Casimir bounds for Fe₁₂Cr as a 13-site fragment of the body-centred cubic lattice

Sites 1…6, 8…13 are Fe³⁺ (s = 5/2); site 7 is Cr³⁺ (s = 3/2). H = Σ J Sᵢ·Sⱼ over 24 bonds (model values, cm⁻¹):
J = 10 on 1–2, 1–3, 1–4, 2–5, 2–7, 2–8, 3–6, 3–7, 3–9, 4–7, 4–8, 4–9, 5–10, 5–11, 6–10, 6–12, 7–10, 7–11, 7–12, 8–11, 9–12, 10–13, 11–13, 12–13
Bound E₀, the lowest of its 8.7×10⁹ energies, by splitting H into solvable pieces.

Bounds, including those in the coupled state's steps, are rounded outwards (lower ones down, upper ones up). Gaps, the slack and its shares come from the printed numbers.

If H is a sum of pieces, E₀ is at least the sum of their lowest eigenvalues. S(A) sums the spins on the sites A, so S(A)² = Σ s(s+1) + 2Σ Sᵢ·Sⱼ. Two such spins of sizes a and b, coupled to c (written a ⊗ b → c), have S(A)·S(B) = [c(c+1) − a(a+1) − b(b+1)]/2. Images are under the 12 symmetries generated by (2 3)(5 6)(8 9)(11 12), (1 5)(3 10)(4 11)(9 13) and (1 8)(2 4)(3 11)(5 9)(6 13)(10 12).

Minimizing each bond, E₀ ≥ −18×10×(5/2)×(5/2 + 1) − 6×10×(3/2)×(5/2 + 1) = −1890. That would need S₇·S(2,3,4,10,11,12) = −6×5.25 = −31.5, below its minimum −24.

A star is a site with some of its neighbours. A linear program shares the couplings among stars:
  10 S₂·S(1,5,7,8) ≥ −10×(5/2)×(9 + 1) = −250 [6 images]
So E₀ ≥ −6×250 = −1500. Bicliques such as S(1,7)·S(2,3,4) gain nothing.

Any state's mean energy bounds E₀ from above. A collinear state with 2, 3, 4, 10, 11, 12 down satisfies every bond and gives −18×62.5 − 6×37.5 = −1350. In a coupled state Sᵢ acts as gᵢS(A) (projection theorem), with g = 1 at first. Joining A to B adds the energy K times the product S(A)·S(B), where K = Σ J gᵢgⱼ over the bonds between them:
  Align S(1,6,7,8,9) to 23/2: g = 3/23 for s = 3/2 and 5/23 for s = 5/2.
  Align S(3,4) to 5: g = 1/2.
  Align S(10,11,12) to 15/2: g = 1/3.
  S(1,6,7,8,9) with S(3,4), 23/2 ⊗ 5 → 13/2: product (48.75 − 143.75 − 30)/2 = −62.5, K = 6×10×(5/23)×(1/2) + 2×10×(3/23)×(1/2) = 180/23, energy −11250/23; g scales by (143.75 − 62.5)/48.75 = 5/3 and −2/3.
  S(1,3,4,6,7,8,9) with S₅, 13/2 ⊗ 5/2 → 9: product (90 − 48.75 − 8.75)/2 = 16.25, K = 0, energy 0; g scales by (48.75 + 16.25)/90 = 13/18 and 5/18.
  S(1,3…9) with S₂, 9 ⊗ 5/2 → 13/2: product (48.75 − 90 − 8.75)/2 = −25, K = 2×10×(325/1242) + 10×(5/18) + 10×(65/414) = 5950/621, energy < −239.53; g scales by (90 − 25)/48.75 = 4/3 and −1/3.
  S(1…9) with S₁₃, 13/2 ⊗ 5/2 → 9: product (90 − 48.75 − 8.75)/2 = 16.25, K = 0, energy 0; g scales by (48.75 + 16.25)/90 = 13/18 and 5/18.
  S(1…9,13) with S(10,11,12), 9 ⊗ 15/2 → 3/2: product (3.75 − 90 − 63.75)/2 = −75, K = 2×10×(65/243)×(1/3) + 4×10×(4225/16767)×(1/3) + 3×10×(845/5589)×(1/3) + 3×10×(5/18)×(1/3) > 9.4327, energy < −707.45.
So E₀ ≤ −11250/23 − 239.53 − 707.45 < −1436.1, with S = 3/2.

method | certified E₀ | relative gap to −1471.1
24 bonds | ≥ −1890.0 | 28%
+ 147 stars | ≥ −1500.0 | 2.0%
+ 36 bicliques | ≥ −1500.0 | 2.0%
+ mixtures of S(A)², S(B)², S(A)·S(B) on pairs, ≤ 6 connected sites, stars or bicliques (0.1 s) | ≥ −1500.0 | 2.0%
SDP, ⟨O†O⟩ ≥ 0 for O linear in the spins (12 moments, <0.1 s) | ≥ −1918.7 | 30%
SDP, O quadratic (322 moments, 0.3 s) | ≥ −1472.7 | 0.11%
collinear | ≤ −1350.0 | 8.2%
coupled | ≤ −1436.1 | 2.4%
matrix-product state (80 multiplets kept, S = 3/2, 5 s) | ≤ −1471.1 | 0

Uncertified ⟨Sᵢ·Sⱼ⟩, averaged over images, in the matrix-product state (coupled state in brackets): −6.84 (−6.68) on 1–2, −6.91 (−6.68) on 1–4, −3.92 (−3.90) on 2–7. The last split's slack, −1471.1 + 1500 = 28.9, divides among its pieces by how far their means in that state (from unrounded correlations) exceed their minima:
piece | mean | minimum | share with images
10 S₂·S(1,5,7,8) | −245.2 | −250 | 100%